Grand potential of free fermions on the bilayer triangular lattice at T = 1

The infinite bilayer triangular lattice has sites A and B in each cell (r₁,r₂). The bonds are A–A(1,0), A–A(0,1), A–A(1,−1), A–B, B–B(1,0), B–B(0,1), B–B(1,−1) and their translates, where a bare letter means cell 0. Spinless fermions hop with the one-particle matrix h, whose elements are −1 on every bond, with site energies 1 on A and −1 on B measured from the chemical potential. With Boltzmann's constant 1, bound W = −T ln 2 − Ω, where Ω is the grand potential per site.

Bounds are rounded outwards (lower ones down, upper ones up), and the gaps between them come from the printed numbers.

Over h's eigenvalues ε, Ω = ⟨ε⟩/2 − T⟨ln 2cosh(ε/2T)⟩. So W is the mean of g(x) = ln cosh((1/2)√x) over the spectrum of x = h². As a sum of T ln(1 + x/ν²) over Matsubara frequencies ν, g has derivatives of alternating sign. The largest absolute row sum of h is 8, so x ≤ 64.

Summing the squares in a row of hᵏ gives the diagonal of h²ᵏ.
At A, h²: 8×1² = 8; h⁴: 8² + 12×2² + 6×1² = 118; h⁶: 20² + 6×15² + 8² + 12×6² + 24×3² + 6×1² = 2468; h⁸: 118² + 6×68² + 7×48² + 12×24² + 6×22² + 6×16² + 12×12² + 6×8² + 6×6² + 30×4² + 6×1² = 71962.
At B, h²: 8×1² = 8; h⁴: 8² + 6×4² + 12×2² + 6×1² = 214; h⁶: 32² + 6×27² + 20² + 6×12² + 6×9² + 12×6² + 18×3² + 6×1² = 7748; h⁸: 214² + 6×152² + 6×96² + 6×70² + 6×68² + 48² + 12×28² + 12×24² + 6×16² + 12×12² + 6×6² + 18×4² + 6×1² = 319258.

For k = 0, 1, …, the moments mₖ = ⟨xᵏ⟩ begin 1, 8, 166, 5108, 195610, 8390408, 381969784, 17998225568. The means of (64 − x)xᵏ begin 56, 346, 5516, 131302, 4128632, 155016328.

A Gauss, Radau or Lobatto rule replaces the spectrum by a few weighted nodes with the same moments up to order K, fixing none, one or both ends of x's range as nodes. The others are the roots of a polynomial that is orthogonal under the weight which vanishes at those ends. The rule integrates a Hermite interpolant of g, whose remainder has one sign, so rules with a node at 0 give lower bounds and the others upper bounds.
K = 1: Lobatto gives (7/8) g(0) + (1/8) g(64), so W ≥ 0.413.
   Gauss gives g(8), so W ≤ 0.779.
K = 2: Radau gives (51/83) g(0) + (32/83) g(83/4), so W ≥ 0.614.
   Radau gives 0.9685 g(173/28) + (51/1619) g(64) ≈ 0.60984 + 0.10418, so W ≤ 0.715.
K = 3: Lobatto gives 0.5359 g(0) + 0.4516 g(2758/173) + 0.01251 g(64) ≈ 0 + 0.597 + 0.041, so W ≥ 0.638.
   Gauss, from the roots of 17x² − 630x + 2218, gives 0.8608 g(3.939) + 0.13916 g(33.119) ≈ 0.3684 + 0.3044, so W ≤ 0.673.
K = 4: Radau, from the roots of 1109x² − 59746x + 531633, gives 0.44722 g(0) + 0.49594 g(11.25) + 0.056837 g(42.63) ≈ 0 + 0.505 + 0.146, so W ≥ 0.651.
   Radau, from the roots of 15765x² − 453698x + 1250353, gives 0.7936 g(3.087) + 0.19993 g(25.692) + 0.006463 g(64) ≈ 0.2734 + 0.3694 + 0.0214, so W ≤ 0.665.
K = 5: Lobatto, from the roots of 96181x² − 4514390x + 35469993, gives 0.4206 g(0) + 0.5000 g(9.978) + 0.076527 g(36.958) + 0.002854 g(64) ≈ 0 + 0.46393 + 0.17975 + 0.00944, so W ≥ 0.6531.
   Gauss, from the roots of 79253x³ − 5122030x² + 69580281x − 111209592, gives 0.6552977 g(1.84057) + 0.3071478 g(16.4540) + 0.03755449 g(46.3342) ≈ 0.14045 + 0.41532 + 0.10183, so W ≤ 0.6576.

Gaps are relative to the last row's midpoint, W ≈ 0.656, and some odd K are skipped.
K | W ≥ | W ≤ | gap/W
6 | 0.6549 | 0.6567 | 0.27%
7 | 0.65531 | 0.65601 | 0.11%
8 | 0.65561 | 0.65589 | 0.043%
10 | 0.655711 | 0.655754 | 0.0066%
12 | 0.6557272 | 0.6557343 | 0.0011%
14 | 0.6557296 | 0.6557309 | 0.00020%
15 | 0.65572990 | 0.65573040 | 7.6×10⁻⁵%
These rules and 20 exact moments took 0.1 s. The high-temperature series begins 1 − 83/96 + 1277/720 − 332537/64512 ≈ −3.246, with growing terms from the second on. Over a range of T, K = 8 gives:
T | W ≥ | W ≤
4 | 0.237963 | 0.237964
2 | 0.425245 | 0.425246
1 | 0.65561 | 0.65589
1/2 | 0.8500 | 0.8574
1/4 | 0.967 | 1.000

The derivatives of ½√x tanh(√x/2T) and of √x alternate too. At K = 15, the first gives the energy −0.9816783 ≤ ⟨H − μN⟩ ≤ −0.9816718 per site, hence for the entropy s = (⟨H − μN⟩ − Ω)/T, 0.3671987 ≤ s ≤ 0.3672058. The second gives −1.153 ≤ Ω ≤ −1.121 at T = 0.